Partition function of an Ising ferromagnet on a bipyramid over an 11-gon

Spins σ = ±1 on sites a to m have H = −ΣJσσ′ over 33 bonds.
J = 1: ab, ac, ad, ae, af, ag, ah, ai, aj, ak, al, bc, bl, bm, cd, cm, de, dm, ef, em, fg, fm, gh, gm, hi, hm, ij, im, jk, jm, kl, km, lm
Bound ln Z at kT = 3.

Bounds are rounded outwards (lower ones down, upper ones up), and the gaps between them come from the printed numbers.

As a trial state, keep only the tree aj, bm, cm, dm, em, fm, gm, hm, ij, jm, km, lm. Correlations multiply along it, with t = tanh(1/3) = 0.3215, so the other bonds' J⟨σσ⟩ are: ab via jm, t³; ac via jm, t³; ad via jm, t³; ae via jm, t³; af via jm, t³; ag via jm, t³; ah via jm, t³; ai via j, t²; ak via jm, t³; al via jm, t³; bc via m, t²; bl via m, t²; cd via m, t²; de via m, t²; ef via m, t²; fg via m, t²; gh via m, t²; hi via mj, t³; im via j, t²; jk via m, t²; kl via m, t². Gibbs–Bogoliubov adds (11t² + 10t³)/T to 13 ln 2 + 12 ln cosh(1/3), so ln Z ≥ 10.155. Retuning the tree's correlations gives 12.427, with jm moving most, to 0.999.

If a random tree contains each bond with probability ρ, then H is the mean of tree models with couplings J/ρ, and convexity bounds ln Z from above. With the three trees
ab, ae, ag, bc, de, dm, fm, gh, ij, im, jk, kl
ac, ad, ai, bl, em, fg, fm, hm, im, jm, km, lm
af, ah, aj, ak, al, bm, cd, cm, ef, gm, hi, lm
equally likely, ln Z ≤ 13 ln 2 + 10 ln cosh(1) + 2 ln cosh(1/2) ≤ 13.589. Over all 10,759,331 spanning trees, ρ is the effective resistance: about 0.33 on ab, ac, ad, ae, af, ag, ah, ai, aj, ak, al, bm, cm, dm, em, fm, gm, hm, im, jm, km, lm; 418/989 on bc, bl, cd, de, ef, fg, gh, hi, ij, jk, kl. The unrounded values give 13.504.

Any n sites can hold Σρ ≤ n − 1, and within that limit the best ρ evens out |J|/ρ. The densest part is the whole graph, with Σ|J| = 33 for twelve tree bonds. So ln Z ≤ 13 ln 2 + 12 ln cosh(11/12) ≤ 13.473, whatever the signs.

Splitting Z by the relative signs of some spins merges them into one, which feels the sum of their fields. Each line bounds one branch's ln Z with its own best ρ, after any constant ΣJσσ′/T among the merged spins.
a = m: field 2b + 2c + 2d + 2e + 2f + 2g + 2h + 2i + 2j + 2k + 2l; 12 ln 2 + 11 ln cosh(1) ≤ 13.0894
a = −m: field 0; 12 ln 2 + 10 ln cosh(11/30) ≤ 8.9755
a = m = b: field 3c + 2d + 2e + 2f + 2g + 2h + 2i + 2j + 2k + 3l; 2/3 + 11 ln 2 + 10 ln cosh(31/30) ≤ 12.8853
a = m = −b: field c + 2d + 2e + 2f + 2g + 2h + 2i + 2j + 2k + l; −2/3 + 11 ln 2 + 8 ln cosh(23/24) + 2 ln cosh(2/3) ≤ 10.5923
a = −m = b: field c + l; 11 ln 2 + 10 ln cosh(11/30) ≤ 8.2823
a = −m = −b: field −c − l; 11 ln 2 + 10 ln cosh(11/30) ≤ 8.2823
a = m = b = g: field 3c + 2d + 2e + 3f + 3h + 2i + 2j + 2k + 3l; 4/3 + 10 ln 2 + 4 ln cosh(13/12) + 5 ln cosh(16/15) ≤ 12.6867
a = m = b = −g: field 3c + 2d + 2e + f + h + 2i + 2j + 2k + 3l; 10 ln 2 + 7 ln cosh(1) + 2 ln cosh(2/3) ≤ 10.3830
a = m = −b = g: field c + 2d + 2e + 3f + 3h + 2i + 2j + 2k + l; 10 ln 2 + 7 ln cosh(1) + 2 ln cosh(2/3) ≤ 10.3830
a = m = −b = −g: field c + 2d + 2e + f + h + 2i + 2j + 2k + l; −4/3 + 10 ln 2 + 3 ln cosh(8/9) + 2 ln cosh(5/6) + 4 ln cosh(2/3) ≤ 8.1102
a = −m = b = g: field c + f + h + l; 10 ln 2 + 4 ln cosh(5/12) + 5 ln cosh(2/5) ≤ 7.6589
a = −m = b = −g: field c − f − h + l; 10 ln 2 + 4 ln cosh(5/12) + 5 ln cosh(2/5) ≤ 7.6589
a = −m = −b = g: field −c + f + h − l; 10 ln 2 + 4 ln cosh(5/12) + 5 ln cosh(2/5) ≤ 7.6589
a = −m = −b = −g: field −c − f − h − l; 10 ln 2 + 4 ln cosh(5/12) + 5 ln cosh(2/5) ≤ 7.6589
The table sums Z over these branches and those of further splits, giving each its own retuned tree for the lower bound. The spins are picked greedily for the upper bound, in an untimed search. Gaps are relative to ln Z − 13 ln 2, which by enumeration is 3.601.
spins merged | ln Z ≥ | ln Z ≤ | gap | time
am | 12.532 | 13.106 | 16% | 0.1 s
amb | 12.546 | 13.000 | 13% | 0.2 s
ambg | 12.559 | 12.899 | 9.4% | 0.4 s
ambgj | 12.572 | 12.809 | 6.6% | 0.6 s
ambgjd | 12.586 | 12.725 | 3.9% | 1 s
ambgjdh | 12.595 | 12.687 | 2.6% | 2 s
ambgjdhe | 12.603 | 12.650 | 1.3% | 3 s

Of 22 rings of 3 bonds, none is frustrated; of 77 rings of 4 bonds, none is frustrated. Enumeration gives the levels −33 (×2), −25 (×22), −21 (×22), −17 (×110), … and ln Z = 12.612. Bethe's choice ρ = 1 gives 10.811, which the bounds already show to be too low. At other temperatures, without branching, ln Z is bounded as follows.
T | tree ≥ | exact | reweighted ≤
12 | 9.06 | 9.14 | 9.33
6 | 9.28 | 9.65 | 10.23
3/2 | 22.74 | 22.75 | 23.00
3/4 | 44.69 | 44.69 | 44.71